Is there a bond in the 2pπ state of an electron and the charges 1 and 0.8?

An electron in ℝ³ has H = −½Δ − 1/r_A − 0.8/r_B in atomic units, with A and B fixed R apart. In ξ = (r_A+r_B)/R and η = (r_B−r_A)/R, the level that becomes 2p in the united atom, 2pπ, has axial angular momentum m = 1, no node in ξ and no node in η. With its energy E(R), does W = E + 0.8/R have a well, or dip under its limit at infinite R?

Bounds are rounded outwards (lower ones down, upper ones up), with the well's depth and R²E rounded down, and distances after "good to" up. The percentage comes from the printed numbers.

At large R, 2pπ becomes A's n = 2 parabolic state with n₁ = 0, n₂ = 0, at −1/8. There W ≈ −1/8 + 24/(5R³) (uncertified), which repels at long range through the n = 2 state's quadrupole.

With E = −2p²/R², 2r_Ar_B(H−E) is the sum of X = −∂(ξ²−1)∂ + 1/(ξ²−1) + p²(ξ²−1) − 1.8Rξ on ξ > 1 and Y = −∂(1−η²)∂ + 1/(1−η²) + p²(1−η²) − 0.2Rη on |η| < 1. X's lowest eigenvalue α and Y's lowest β grow with p and cancel at the level, so 2pπ lies above a trial energy exactly when α + β > 0 there. On Laguerre and Legendre series, X and Y are diagonal plus a sum of squares. Dropping the squares beyond a cut gives exact floors under α and β, and zeroing the coefficients beyond it gives ceilings.
An uncertified scan of the curve suggests three distances, and their energies the trial value W = −0.1255, where p² = 0.4R + 0.06275R²:
R = 6, p² ≈ 4.6590: α ≥ −5.33 and β ≥ 5.49, so α + β ≥ 0.16.
R = 8, p² ≈ 7.2160: α ≤ −7.212 and β ≤ 7.208, so α + β ≤ −0.004.
R = 10, p² ≈ 10.275: α ≥ −9.011 and β ≥ 9.018, so α + β ≥ 0.007.
So W is under −0.1255 at 8 but above it at 6 and 10, and has a minimum between. Shorter cuts at N Laguerre and L Legendre terms show how many that takes:
N | L | W(6) ≥ | W(8) ≤ | W(10) ≥ | well? | time
2 | 2 | −0.27666 | −0.11989 | −0.33594 | undecided | 8 ms
2 | 4 | −0.12237 | −0.12548 | −0.13689 | undecided | 7 ms
2 | 6 | −0.12140 | −0.12557 | −0.12548 | yes | 7 ms
3 | 8 | −0.12139 | −0.12557 | −0.12540 | yes | 7 ms

Closer triples narrow it. W(8.6) is at least 1.1×10⁻⁵ under W(8.4) and 8.7×10⁻⁶ under W(8.8). W(8.6) is at least 1.8×10⁻⁷ under W(8.58) and 2.0×10⁻⁸ under W(8.62). So a minimum lies within 0.02 of 8.6, where W ≤ −0.125694.

Here are more enclosures along 2pπ. The kinetic energy T, and W's slope, which the virial theorem gives as −(W+T)/R from unrounded values, are uncertified.
R | E | W + 1/8 | T | slope
5.2 | [−0.26969, −0.26968] | [0.00915, 0.00917] | 0.165 | −0.0095
6.9 | [−0.24030, −0.24029] | [0.00064, 0.00066] | 0.138 | −0.0020
8.6 | [−0.218718, −0.218717] | [−0.000695, −0.000693] | 0.126 | −4×10⁻⁶
11 | [−0.197811, −0.197810] | [−0.000084, −0.000082] | 0.122 | 0.00029
14 | [−0.18176, −0.18175] | [0.00038, 0.00040] | 0.124 | 4.5×10⁻⁵
15.2 | [−0.17723, −0.17722] | [0.00040, 0.00042] | 0.125 | 3×10⁻⁷
22 | [−0.161121, −0.161120] | [0.000242, 0.000244] | 0.125 | −2.4×10⁻⁵

To cover the gaps between these points, note that the product RE falls as R grows, with slope −T. So a floor under E at R keeps W ≥ −0.1263 inwards as far as (RE + 0.8)/(−0.1263):
E(15.2) ≥ −0.1773 gives RW ≥ −1.89496, good to 15.01.
E(15.01) ≥ −0.1779 gives RW ≥ −1.870279, good to 14.81.
E(14.81) ≥ −0.1787 gives RW ≥ −1.846547, good to 14.63.
E(14.63) ≥ −0.1793 gives RW ≥ −1.823159, good to 14.44.
E(14.44) ≥ −0.1801 gives RW ≥ −1.800644, good to 14.26.
E(14.26) ≥ −0.1808 gives RW ≥ −1.778208, good to 14.08.
E(14.08) ≥ −0.1815 gives RW ≥ −1.75552, good to 13.9.
E(13.9) ≥ −0.1822 gives RW ≥ −1.73258, good to 13.72.
E(13.72) ≥ −0.183 gives RW ≥ −1.71076, good to 13.55.
E(13.55) ≥ −0.1837 gives RW ≥ −1.689135, good to 13.38.
In all, 114 steps reach 0, the shortest 0.040 long at R = 8.60. W ≥ −0.1258 takes 299 steps (2.1 s). W ≥ −0.12571 takes 777 steps (5.1 s).

As the lowest level of its symmetry, 2pπ also has a concave R²E, since in lengths scaled by R it is the minimum of expectation values that are linear in R. So its chords are floors. W ≥ −0.1258 takes 12 chords, among them (coefficients rounded)
7 to 8: R²E from −11.7027 to −14.4371, so W ≥ 7.4381/R² − 1.9344/R ≥ −0.125769
8 to 8.5: R²E from −14.4371 to −15.882, so W ≥ 8.6813/R² − 2.0898/R ≥ −0.125767
8.5 to 9: R²E from −15.882 to −17.379, so W ≥ 9.567/R² − 2.194/R ≥ −0.125788
9 to 9.5: R²E from −17.379 to −18.931, so W ≥ 10.557/R² − 2.304/R ≥ −0.125709
9.5 to 10: R²E from −18.931 to −20.54, so W ≥ 11.64/R² − 2.418/R ≥ −0.125574
The closer floor −0.125696 takes 22 chords.

So the least W for R ≤ 15.2 is in [−0.125696, −0.125694], a gap of 0.29% of the depth 0.000694 that comes next. 2pπ is bound by at least 0.000694 hartree (0.018 eV) against −1/8, behind a barrier that rises at least 0.00040 above that limit, as W(15.2) ≥ −0.124592. Multiplying both charges by t, at R/t, multiplies E by t² and the repulsion by t³, so it stays bound for t < 1 + 0.000694×8.6/0.8, which is at least 1.0074.